Quantum free energy of a well with a radial quartic term at T = 1/2

With ħ and Boltzmann's constant 1, H = (p_x² + p_y²)/2 + V on the whole plane, and V = (9/2)y² + (x² + y²)². Bound F = −T ln Z, where Z = tr e^(−H/T).

Bounds are rounded outwards (lower ones down, upper ones up), and the gaps between them come from the printed numbers, unless stated otherwise.

Expanded, V = x⁴ + 2x²y² + y⁴ + (9/2)y².

Take a Gaussian state centred at 0 with covariances [11/40, 0; 0, 3/20] in position and [1, 0; 0, 5/3] in momentum. By Wick, ⟨x⁴⟩ = 363/1600, ⟨x²y²⟩ = 33/800, ⟨y⁴⟩ = 27/400 and ⟨y²⟩ = 3/20, so ⟨H⟩ = 4/3 + 363/1600 + 33/400 + 27/400 + 27/40 = 11449/4800. The covariances' product has eigenvalues (n + ½)² = 1/4, 11/40, and those Bose occupations give the entropy S = Σ[(n + 1)ln(n + 1) − n ln n] ≈ 0.1153. Any state has ⟨H⟩ − TS ≥ F (Gibbs–Bogoliubov), so F ≤ 2.3276.

Oscillator states |n,m⟩ of frequencies 2 and 7/2 have ⟨H⟩ = (3/8)n² + (2/7)nm + (6/49)m² + (85/56)n + (647/196)m + 1833/784, whose lowest values are 2.338, 4.231, 5.761, 6.874, 7.940, 9.430. By Peierls's inequality their Boltzmann factors sum to at most Z, so all those with n, m ≤ 17 together give F ≤ 2.3263.

From below, V = x² + (11/2)y² − 1/4 + P with P = (x² + y² − 1/2)² ≥ 0. Dropping P lowers every level, and leaves a harmonic well with floor −1/4 and ω² = 2, 11. The floor plus Σ T ln(2 sinh(ω/2T)), about −0.25000 + 0.67664 + 1.65765, gives F ≥ 2.0842.

Golden–Thompson, tr e^(A+B) ≤ tr e^A e^B, puts F above its classical value: Z ≤ (T/2π) ∫e^(−V/T). The first factor is 0.07958, and interval arithmetic puts the integral at most 0.8472, so F ≥ 1.3484.

Jensen's inequality for paths about their centroid (Feynman–Hibbs) smears V with variance 1/(12T) = 1/6 into x⁴ + 2x²y² + y⁴ + (4/3)x² + (35/6)y² + 35/36. The same formula then bounds Z from below, with an integral of at least 0.06920, so F ≤ 2.6009.

Another split, picked for its gap in a larger basis, is V = 4x² + (17/2)y² − 4 + P with P = (x² + y² − 2)². Now keep P, and let Π project on the harmonic well's states of few quanta. The levels of ΠHΠ bound F from above. Replacing P by the smaller PΠ(ΠPΠ)⁻¹ΠP (Bazley–Fox) bounds it from below, and changes only finitely many harmonic levels, so the rest sum exactly. Gaps are relative to the estimated mean energy above V's minimum, Δ ≈ 2.37.
quanta | states | F ≥ | F ≤ | gap/Δ | time
1 | 3 | 2.255 | 2.453 | 8.4% | <0.01 s
2 | 6 | 2.3097 | 2.3153 | 0.24% | <0.01 s
4 | 15 | 2.31064 | 2.31161 | 0.041% | <0.01 s
6 | 28 | 2.310772 | 2.310821 | 0.0021% | <0.01 s
8 | 45 | 2.3107771 | 2.3107858 | 0.00037% | 0.01 s
12 | 91 | 2.3107781 | 2.3107783 | 8.4×10⁻⁶% | 0.03 s
With 15 states the first levels lie in [2.3236, 2.3245], [4.165, 4.176], [5.743, 5.747], [6.52, 6.57], [7.79, 7.82], [9.21, 9.35]. With the first split, 45 states would leave an unrounded gap of 0.020% of Δ.

These are the bounds on F over a range of temperatures, with each simple method's parameters chosen anew.
T | harmonic: F ≥ | classical: F ≥ | 91 states | Gaussian: F ≤ | Peierls: F ≤ | Hibbs: F ≤
1 | 1.829 | 1.512 | [2.131, 2.132] | 2.165 | 2.157 | 2.188
1/2 | 2.084 | 1.348 | [2.310, 2.311] | 2.328 | 2.327 | 2.601
1/4 | 2.114 | 0.972 | [2.323, 2.324] | 2.339 | 2.338 | 3.633
1/8 | 2.115 | 0.636 | [2.323, 2.324] | 2.339 | 2.338 | 7.411